12 repelling beads joined by 11 springs into a tree

Classical beads a to l move in a plane. Each of the springs ab, bc, bj, bk, bl, cd, ch, de, df, dg, hi has the energy r²/2, and each of the 66 pairs of beads adds 1/r, r being their distance. Springs can cross. Enclose the lowest energy E₀.

Bounds are rounded outwards (lower ones down, upper ones up), the best c down, and energies in other dimensions up. Unless stated otherwise, gaps come from the printed bounds.

For any w > 0, 1/r ≥ m(w) − wr²/2 with m = (3/2)w^(1/3), and equality at w = 1/r³. Giving each pair a weight w leaves Σ m(w) plus a quadratic form in the positions, with the matrix Ω = L − L(w), where L is the springs' graph Laplacian and L(w) that of the weights. So Ω ⪰ 0 proves E₀ ≥ Σ m(w).

Equal weights. The degrees are 1, 5, 3, 4, 1, 1, 1, 2, 1, 1, 1, 1, and det(λ − L) = λ(λ − 1)⁵(λ⁶ − 17λ⁵ + 105λ⁴ − 285λ³ + 323λ² − 115λ + 12). Its lowest nonzero root, 0.1894, must cover the eigenvalue 12w of L(w), so w = 0.01578 (rounded down) and E₀ ≥ 24.83.

Paths. There are 11, 20, 16, 19 pairs at graph distances D = 1, 2, 3, 4. Try w = c/D³. By Cauchy–Schwarz a pair's r² is at most D times the sum of r² along a shortest path, so it loads each spring there by c/D², shared equally among such paths. The loads, divided by c, are
bc: 1 + 6/4 + 12/9 + 16/16 = 4.8333
cd: 1 + 5/4 + 11/9 + 15/16 = 4.4097
ch: 1 + 3/4 + 9/9 + 7/16 = 3.1875
ab bj bk bl: 1 + 4/4 + 2/9 + 4/16 = 2.4722
de df dg: 1 + 3/4 + 2/9 + 5/16 = 2.2847
hi: 1 + 1/4 + 2/9 + 7/16 = 1.9097
Loads up to 1 keep Ω ⪰ 0, so c ≈ 0.2069. The unrounded c gives m ≈ 0.8872, 0.4436, 0.2957, 0.2218 and E₀ ≥ 27.57. Testing Ω directly allows c = 0.314, for 31.69.

Free weights. E is convex in the Gram matrix of the beads, so its minimum in 11 dimensions is easy to find, and its unrounded distances give the best w, here rounded down.
pairs | D | r | w | m | r in 2D
ab bj bk bl | 1 | 1.361 | 0.396 | 1.1015 | 1.25–1.44
bc | 1 | 2.021 | 0.121 | 0.7419 | 2.12
cd | 1 | 1.897 | 0.146 | 0.7898 | 1.96
ch | 1 | 1.507 | 0.292 | 0.9951 | 1.50
de df dg | 1 | 1.312 | 0.443 | 1.1435 | 1.26–1.39
hi | 1 | 1.209 | 0.565 | 1.2401 | 1.21
ac cj ck cl | 2 | 2.885 | 0.0416 | 0.5197 | 2.36–3.46
aj ak al jk jl kl | 2 | 2.002 | 0.124 | 0.7480 | 1.44–2.51
bd | 2 | 3.663 | 0.0203 | 0.4092 | 3.85
bh | 2 | 2.981 | 0.0377 | 0.5030 | 3.06
ce cf cg | 2 | 2.838 | 0.0437 | 0.5283 | 2.64–3.35
ci | 2 | 2.716 | 0.0498 | 0.5519 | 2.72
dh | 2 | 2.745 | 0.0483 | 0.5463 | 2.75
ef eg fg | 2 | 1.898 | 0.146 | 0.7898 | 1.54–2.40
ad dj dk dl | 3 | 4.398 | 0.0117 | 0.3405 | 3.53–5.28
ah hj hk hl | 3 | 3.723 | 0.0193 | 0.4024 | 2.67–4.50
be bf bg | 3 | 4.480 | 0.0111 | 0.3346 | 4.01–5.17
bi | 3 | 4.006 | 0.0155 | 0.3740 | 4.07
di | 3 | 3.737 | 0.0191 | 0.4010 | 3.73
eh fh gh | 3 | 3.550 | 0.0223 | 0.4222 | 2.79–4.00
ae af ag ej ek el fj fk fl gj gk gl | 4 | 5.161 | 0.00727 | 0.2906 | 3.30–6.61
ai ij ik il | 4 | 4.648 | 0.00995 | 0.3226 | 3.39–5.51
ei fi gi | 4 | 4.418 | 0.0115 | 0.3386 | 3.40–4.89
Ω has the diagonal 0.128, 3.188, 2.094, 2.391, 0.147, 0.147, 0.147, 0.913, 0.276, 0.128, 0.128, 0.128, and exact elimination finds only the positive pivots 0.128, 0.330, 0.670, 1.64, 0.002, 0.002, 0.002, 0.03, 0.0006, 0.002, 0.002. So E₀ ≥ 35.94. Weights of 14 digits (0.02 s) give 35.97, and with the best of 150 descents in 2D,
35.97 ≤ E₀ ≤ 36.84.

Relative to the upper bound, the gap is 33% with equal weights, 25% with paths, 14% with the best c and 2.4% with free weights. The relaxed optimum spans 7 dimensions (numerically), with Σx² = 48.4, 15.3, 2.00, 2.00, 2.00, 1.80, 1.80 along its principal axes. The trial has Σx² = 55.6, 21.5. Of the gap, from unrounded values, 0.3% is the quadratic form Ω, and the tangents lose 99.7%, led by the rows of aj (36.0%), ef (12.9%) and ae (12.8%). The best energies found in 1D (49.30) and in 3D (36.17) obey the same bound.